Bound states of a waveguide link with two leads

· · ← A · · · · ·
· · · B · C · D →
· · E F G H I J ·
K L M · · N · · ·
O P · · · Q · · ·
· · · · · R · · ·

The lettered columns are 1, 2, 1, 1, 1, 2, 3 and 3 wide, and the rows, from the top, 2, 3, 2, 3, 2 and 2 high. Each arrow continues its row or column to infinity. With hard walls, bound the eigenvalues λₙ of −∇² below the continuum.

Bounds are rounded outwards (lower ones down, upper ones up). Gaps and binding energies come from the printed numbers.

The leads are 2 and 3 wide, so the continuum's edge is π²/9 = 1.096623. Hersch's method gives each shared border its own number p, and adds p∫ψ² over that border to the energy on one side and −p∫ψ² on the other, which changes nothing in total. Each piece then separates into intervals with these Robin coefficients at their ends (∞ at walls), and λ₁ is at least the lowest piece's level. The table gives each interval's two coefficients and its ground state, with rounded constants and coordinates measured within the piece, and adds up the exact levels, each rounded down.

piece | x ends: ground state | y ends: ground state | level ≥
A | (1.23, ∞): sin(2.10(1−x)) | (−1.8, ∞): sinh(1.80(2−y)) | 4.412 − 3.231 = 1.181
B | (∞, ∞): sin(πx) | (−2.9, 1.8): cosh(2.90(3−y) + 0.73) | 9.869 − 8.411 = 1.458
C | (∞, ∞): sin(πx/2) | (−1.2, ∞): sinh(1.20(3−y)) | 2.467 − 1.436 = 1.031
D | (∞, 0.39): sin(0.694x) | (0.3, ∞): sin(0.665(3−y)) | 0.481 + 0.442 = 0.923
E | (∞, −1.1): sinh(0.553x) | (1, ∞): sin(1.14(2−y)) | −0.307 + 1.309 = 1.002
F | (1.1, −0.9): sinh(0.862x + 1.1) | (∞, 2.9): sin(1.35y) | −0.743 + 1.829 = 1.086
G | (0.9, −1.2): cosh(1.23x + 0.93) | (∞, ∞): sin(πy/2) | −1.519 + 2.467 = 0.948
H | (1.2, −0.2): sin(0.392x + 0.32) | (1.2, 1.2): cos(0.918y − 0.92) | 0.153 + 0.842 = 0.995
I | (0.2, −1.2): cosh(1.20x + 0.17) | (∞, ∞): sin(πy/2) | −1.444 + 2.467 = 1.023
J | (1.2, ∞): sin(0.843(3−x)) | (∞, −0.3): sin(0.526y) | 0.710 + 0.277 = 0.987
K | (∞, −0.8): sin(0.759x) | (0.2, ∞): sin(0.627(3−y)) | 0.576 + 0.392 = 0.968
L | (0.8, 0.2): cos(0.615x − 0.92) | (0.6, ∞): sin(0.749(3−y)) | 0.378 + 0.560 = 0.938
M | (−0.2, ∞): sin(1.43(1−x)) | (∞, −1): sinh(0.995y) | 2.050 − 0.990 = 1.060
N | (∞, ∞): sin(πx/2) | (1.2, −1.2): exp(1.2y) | 2.467 − 1.440 = 1.027
O | (∞, −0.8): sin(0.759x) | (∞, −0.2): sin(0.632y) | 0.576 + 0.399 = 0.975
P | (0.8, ∞): sin(1.10(2−x)) | (∞, −0.6): sinh(0.395y) | 1.209 − 0.157 = 1.052
Q | (∞, ∞): sin(πx/2) | (1.2, −1.2): exp(1.2y) | 2.467 − 1.440 = 1.027
R | (∞, ∞): sin(πx/2) | (∞, −1.2): sinh(1.18y) | 2.467 − 1.390 = 1.077

The lead at A, with p = −1.23, has π²/4 − 1.23² ≥ 0.954 and the lead at D, with p = −0.39, has π²/9 − 0.39² ≥ 0.944. So λ₁ ≥ 0.923.

Cutting off a lead 1.5 widths down with a Robin wall of coefficient κ leaves a tail that costs at least its threshold minus κ². So λₙ is at least the smaller of that and the cut region's n-th level, which finite elements bound by Lehmann–Goerisch. The same functions, with tails that decay at the rate κ, give upper bounds. Binding is the edge minus the upper bound.

n | widest lead's κ | lower | upper | binding/edge | gap/binding
1 | 0.2318 | 1.04280 | 1.04284 | 4.90% | 0.074%

Neumann cuts at the arrows' tails (Robin ones in narrower leads) leave level 2 at or above 1.224, so exactly one level lies below the edge. The maps give the trial probabilities in percent (uncertified).

n = 1, with 40% in the leads:
 ·  ·  · <1  ·  ·  ·  ·
 ·  ·  · <1  · <1  · 49
 ·  · <1 <1 <1 <1 <1 11
<1 <1 <1  ·  · <1  ·  ·
<1 <1  ·  ·  · <1  ·  ·
 ·  ·  ·  ·  · <1  ·  ·